A two-dimensional exciton with Rashba coupling in both bands

In effective atomic units, H = ½p² + ½(σ_xp_y − σ_yp_x) − 0.2(τ_xp_y − τ_yp_x) − 1/r describes the relative motion at zero total momentum, with Pauli matrices σ and τ for the two carriers and no exchange. Enclose E, the lowest level with J_z = L_z + (σ_z + τ_z)/2 = 2, in the 2D continuum.

Bounds are rounded outwards (lower ones down, upper ones up), and each ε up to which W ≥ 0 is proved is rounded down. Gaps and percentages come from the printed numbers.

Without the attraction, H₀ has the lowest band ½p² − √((0.7p_y)² + (0.7p_x)²). Its minimum is at |p| = 0.7, where the energy is E₀ = −0.7²/2 = −0.245.

Absorbing the coupling into a matrix gauge field costs at most (0.49 + 0.49)/2, so the diamagnetic inequality gives E ≥ −2 − 0.49 = −2.49. Giving 0.24p² to the attraction puts its lowest level in this sector, n = 3/2, at −(2/9)/0.48. Then the band of H₀ − 0.24p² starts at −0.7²/1.04 = −49/104. Together, E ≥ −0.9342. From above, the trial function r e^(−λr) with n, m, spin = 3/2, 1, ↑↑ has ⟨H⟩ = 0.5λ² − (2/3)λ, and λ = 0.67 gives E ≤ −0.2222.

To prove E ≥ ε, show that H − ε has no negative eigenvalue. For a share t of the kinetic energy, write H − ε = [t(p² + λ²)/2 − 1/r] + W. The bracket is diagonal in the Sturmians, which are Coulomb functions with the common exponent λ and ⟨1/r⟩ = 1. Its entries are tλn − 1, with n = radial nodes + |m| + ½, so only the first few are negative. If W ≥ 0, then W ≥ WP(PWP)⁻¹PW for any projector P (Aronszajn), and with P on a few Sturmians that leaves a finite matrix. For one function φ, with w = ⟨s, Wφ⟩ on each Sturmian s, the determinant changes sign, so that one negative eigenvalue is lifted, if ⟨φ, Wφ⟩ + Σw²/(tλn − 1) < 0. Sturmians left out of a table have w = 0.

Take t = 0.42, λ = 1.2 and ε = −0.725. Then the band of H₀ − 0.21p² starts at −0.7²/1.16 = −49/116. That is at least ε + tλ²/2 = −0.4226, so W ≥ 0. For the single Sturmian φ with n, m, spin = 3/2, 1, ↑↑,
  Wφ = [1.044/r + 0.005 + ½(σ_xp_y − σ_yp_x) − 0.2(τ_xp_y − τ_yp_x)]φ.
The table has each operator's element between s and φ at λ = 1. By scaling, w is their sum with the weights 0.005/1.2 ≈ 0.0041667, 0.5 and −0.2, plus 1.044 for s = φ.
s (n, m, spin) | overlap | σ_xp_y − σ_yp_x | τ_xp_y − τ_yp_x | w | tλn − 1 | w²/(tλn − 1)
3/2, 1, ↑↑ | 3/2 | 0 | 0 | 1.050 | −0.244 | −4.518
5/2, 1, ↑↑ | −√3/2 | 0 | 0 | −0.003608 | 0.26 | 5.0e-5
5/2, 2, ↑↓ | 0 | 0 | √3 | −0.3464 | 0.26 | 0.4615
5/2, 2, ↓↑ | 0 | √3 | 0 | 0.8660 | 0.26 | 2.884
The last column and ⟨φ, Wφ⟩ = 1.050 add up to −0.12 < 0. That lifts the bracket's only negative entry, so E ≥ −0.725.

A mixture φ = Σ c·s does better, at t = 0.4, λ = 1.1 and ε = −0.66. Then the band of H₀ − 0.2p² starts at −0.7²/1.2 = −49/120. That covers ε + tλ²/2 = −0.418. With ⟨X⟩ for ⟨s, Xφ⟩ at λ = 1.1,
  w = ⟨s, Wφ⟩ = 0.66·n·c + 0.055⟨1⟩ + 0.5⟨σ_xp_y − σ_yp_x⟩ − 0.2⟨τ_xp_y − τ_yp_x⟩.
s (n, m, spin) | c | ⟨1⟩ | ⟨σ_xp_y − σ_yp_x⟩ | ⟨τ_xp_y − τ_yp_x⟩ | w | tλn − 1 | w²/(tλn − 1)
3/2, 1, ↑↑ | 15 | 20.455 | −10.392 | 3.4641 | 10.086 | −0.34 | −299.20
5/2, 1, ↑↑ | 0 | −11.8094 | 0 | 0 | −0.64952 | 0.1 | 4.2188
5/2, 2, ↑↓ | 2 | 4.5455 | 0 | 25.981 | −1.6462 | 0.1 | 27.100
5/2, 2, ↓↑ | −6 | −13.6364 | 25.9808 | 0 | 2.3404 | 0.1 | 54.775
7/2, 1, ↑↑ | 0 | 0 | 4.2426 | −1.4142 | 2.4041 | 0.54 | 10.703
7/2, 2, ↑↓ | 0 | −2.0328 | 0 | 0 | −0.11180 | 0.54 | 0.0231
7/2, 2, ↓↑ | 0 | 6.0984 | 0 | 0 | 0.33541 | 0.54 | 0.208
7/2, 3, ↓↓ | 0 | 0 | 5.4772 | −16.432 | 6.0250 | 0.54 | 67.223
Here Σ cw = 134.0 and the last column sums to −134.9. Their total is negative, so E ≥ −0.66.

Now P takes all Sturmians with n ≤ N. The upper bound is Rayleigh–Ritz's in the same shells, with its own λ, and both are checked in interval arithmetic.
N | functions | λ | t | lower | upper | gap/binding | seconds, given λ
3/2 | 1 | 1.2 | 0.42 | −0.725 | −0.22 | 1.3 | 0.008
5/2 | 4 | 1.1 | 0.4 | −0.655 | −0.533 | 0.32 | 0.007
7/2 | 8 | 1.1 | 0.388 | −0.6359 | −0.6238 | 0.031 | 0.009
11/2 | 16 | 1.1 | 0.385 | −0.63191 | −0.63152 | 0.0010 | 0.01
15/2 | 24 | 1.1 | 0.385 | −0.6317895 | −0.6317793 | 2.6e-5 | 0.01
21/2 | 36 | 1.1 | 0.38 | −0.631786398 | −0.631786357 | 1.1e-7 | 0.009
The binding energy obeys 0.386786357 ≤ E₀ − E ≤ 0.386786398, and relative gaps use its lower end. The earlier lower bounds fall short of the best upper one by 480% (diamagnetic inequality), 78% (shared kinetic energy), 24% (one-function projection) and 7.3% (mixture).

Perturbation theory from −2/9 adds −0.58 (|m| = 2) at second order. Its total, −0.802, is below the best lower bound by 44% of the binding energy.

At N = 15/2 and λ = 1.1, a small t leaves more Sturmians with tλn < 1, and a large t makes W ≥ 0 fail sooner:
t | 1/(tλ) | W ≥ 0 is proved up to ε = | lower
0.04 | 22.7 | −0.2795 | none found
0.1 | 9.09 | −0.3328 | none found
0.2 | 4.55 | −0.4273 | −0.631821
0.385 | 2.36 | −0.6313 | −0.6317895
0.69 | 1.32 | −1.2078 | −1.208

The best Ritz function's moments (uncertified), with the first trial's in brackets, are ⟨1/r⟩ ≈ 0.558 (0.447), ⟨r⟩ ≈ 2.29 (2.99), ⟨σ_xp_y − σ_yp_x⟩ ≈ −1.03 (0), ⟨τ_xp_y − τ_yp_x⟩ ≈ 0.945 (0), ⟨σ_z⟩ ≈ 0.218 (1.00) and ⟨σ·τ⟩ ≈ −0.689 (1.00). The weights of abs(m) = 1, 2 and 3 are 0.4518, 0.4302 and 0.1180.

Varying a factor on the coupling:
factor | E₀ | binding at least | at most
0.3 | −0.02205 | 0.24807 | 0.24808
0.7 | −0.1201 | 0.32296 | 0.32297
1 | −0.245 | 0.38678 | 0.38679
1.4 | −0.4802 | 0.47295 | 0.47296

The sector's lowest level of H + g(σ_xp_y − σ_yp_x) is concave in g, and its slope is the mean ⟨σ_xp_y − σ_yp_x⟩. So the chords between lower bounds at ±g and E ≤ −0.631786357 enclose that mean.
g | lower at g | lower at −g | mean ≥ | ≤
0.1 | −0.740030795 | −0.533597340 | −1.09 | −0.98
0.01 | −0.642163956 | −0.621509160 | −1.038 | −1.027
0.002 | −0.633853895 | −0.629722914 | −1.0338 | −1.0317